Temple and Lehmann bounds for the exponential well in the p wave

In the continuum in three dimensions, H = −∇² + V(r) (ħ = 1, mass ½), with V(r) = −10e^(−r). Bound the lowest level E with ℓ = 1, using N-term polynomials in r times r² e^(−r) or in r² times r² e^(−0.25r²) as reduced radial functions. Errors are relative to the binding energy.

Bounds are rounded outwards (lower ones down, upper ones up). Errors and the gap come from the printed numbers.

Temple's bound, E ≥ ⟨H⟩ − σ²/(ρ − ⟨H⟩) with σ² = ⟨H²⟩ − ⟨H⟩², follows from (H − E)(H − ρ) ≥ 0. It needs a ρ above ⟨H⟩ and no higher than the rest of this sector's spectrum. Bargmann's limit on the number of levels, ∫ r max(−V, 0) dr/3 ≈ 3.333, doesn't exclude a second one, but a validated node count does, so ρ = 0. For reference, node counting gives −0.33405472 < E < −0.33405471. The tables give the N-term Ritz upper bound, that state's variance and Temple bound, and Lehmann's lower bound. Brackets give errors from the middle of the node count's interval.

For u = r² e^(−r), Hu/u = 4/r − 1 − 10e^(−r). ⟨1/r⟩ = 1/2 = 0.5 and ⟨e^(−r)⟩ = 32/243 ≈ 0.1316872, so ⟨H⟩ ≈ −0.316872. The square is 16/r² − 8/r + 1 − 80e^(−r)/r + 20e^(−r) + 100e^(−2r), so ⟨H²⟩ ≈ 5.3333333 − 4.0000000 + 1.0000000 − 7.9012346 + 2.6337449 + 3.1250000 ≈ 0.190844 and σ² ≈ 0.09044. Temple subtracts 0.09044/0.3169 ≈ 0.2854.
With u normalized and ru added, the matrices of 1, H and H² are S ≈ [[1, 2.5], [2.5, 7.5]], H ≈ [[−0.316872, −0.694787], [−0.694787, −0.889575]] and G ≈ [[0.190844, 0.244384], [0.244384, 1.66939]]. From the unrounded entries, Ritz's equation is λ² − 0.1662551λ − 0.1606782 ≈ 0. Lehmann's bound, the best Temple bound in the span, is the root below ρ of det(G − ρH − λ(H − ρS)), here λ² − 1.78823λ − 1.28888 ≈ 0.
N | Ritz | its σ² | its Temple bound | Lehmann
1 | −0.316 (5.4%) | 0.0904 | −0.603 (81%) | −0.603 (81%)
2 | −0.326248 (2.3%) | 0.14154 | −0.761 (128%) | −0.551 (65%)
3 | −0.32627 (2.3%) | 0.1367 | −0.746 (123%) | −0.510 (53%)
4 | −0.3303 (1.1%) | 0.0613 | −0.516 (54%) | −0.386 (16%)
6 | −0.33377 (0.085%) | 0.00328 | −0.3436 (2.9%) | −0.3362 (0.64%)
8 | −0.3340470 (0.0023%) | 0.000381 | −0.3352 (0.34%) | −0.33481 (0.23%)
At N = 8 (30 ms), the Ritz state's innermost 1% of probability carries 87% of σ², and its outermost 1% carries 1%.

For u = r² e^(−0.25r²), Hu/u = 2.5 − 0.25r² − 10e^(−r). ⟨r²⟩ = 5 and ⟨e^(−r)⟩ ≈ 0.1480862, so ⟨H⟩ ≈ −0.230862. The square is 6.25 − 1.25r² + 0.0625r⁴ − 50e^(−r) + 5r²e^(−r) + 100e^(−2r), so ⟨H²⟩ ≈ 6.250000 − 6.250000 + 2.187500 − 7.404308 + 2.435736 + 3.161667 ≈ 0.380595 and σ² ≈ 0.32730. Temple subtracts 0.32730/0.23086 ≈ 1.418.
Adding r²u gives S ≈ [[1, 5], [5, 35]], H ≈ [[−0.230862, −1.12147], [−1.12147, 4.97525]] and G ≈ [[0.380595, 1.78451], [1.78451, 26.7631]]. From the unrounded entries, Ritz's equation is λ² − 0.810981λ − 0.240629 ≈ 0. Lehmann's is λ² − 0.117386λ − 2.90963 ≈ 0.
N | Ritz | its σ² | its Temple bound | Lehmann
1 | −0.2308 (31%) | 0.327 | −1.65 (394%) | −1.65 (394%)
2 | −0.2309 (31%) | 0.328 | −1.66 (397%) | −1.65 (394%)
3 | −0.31321 (6.2%) | 0.13177 | −0.734 (120%) | −0.679 (103%)
4 | −0.3137 (6.1%) | 0.1249 | −0.712 (113%) | −0.660 (98%)
6 | −0.3283 (1.7%) | 0.0548 | −0.496 (48%) | −0.470 (41%)
8 | −0.3320 (0.62%) | 0.0267 | −0.413 (24%) | −0.401 (20%)
At N = 8 (0.9 s), the Ritz state's innermost 1% of probability carries 46% of σ², and its outermost 1% carries 5%.

With ρ = 0, the tables give at best −0.33481 ≤ E ≤ −0.3340470, a gap of 0.23%.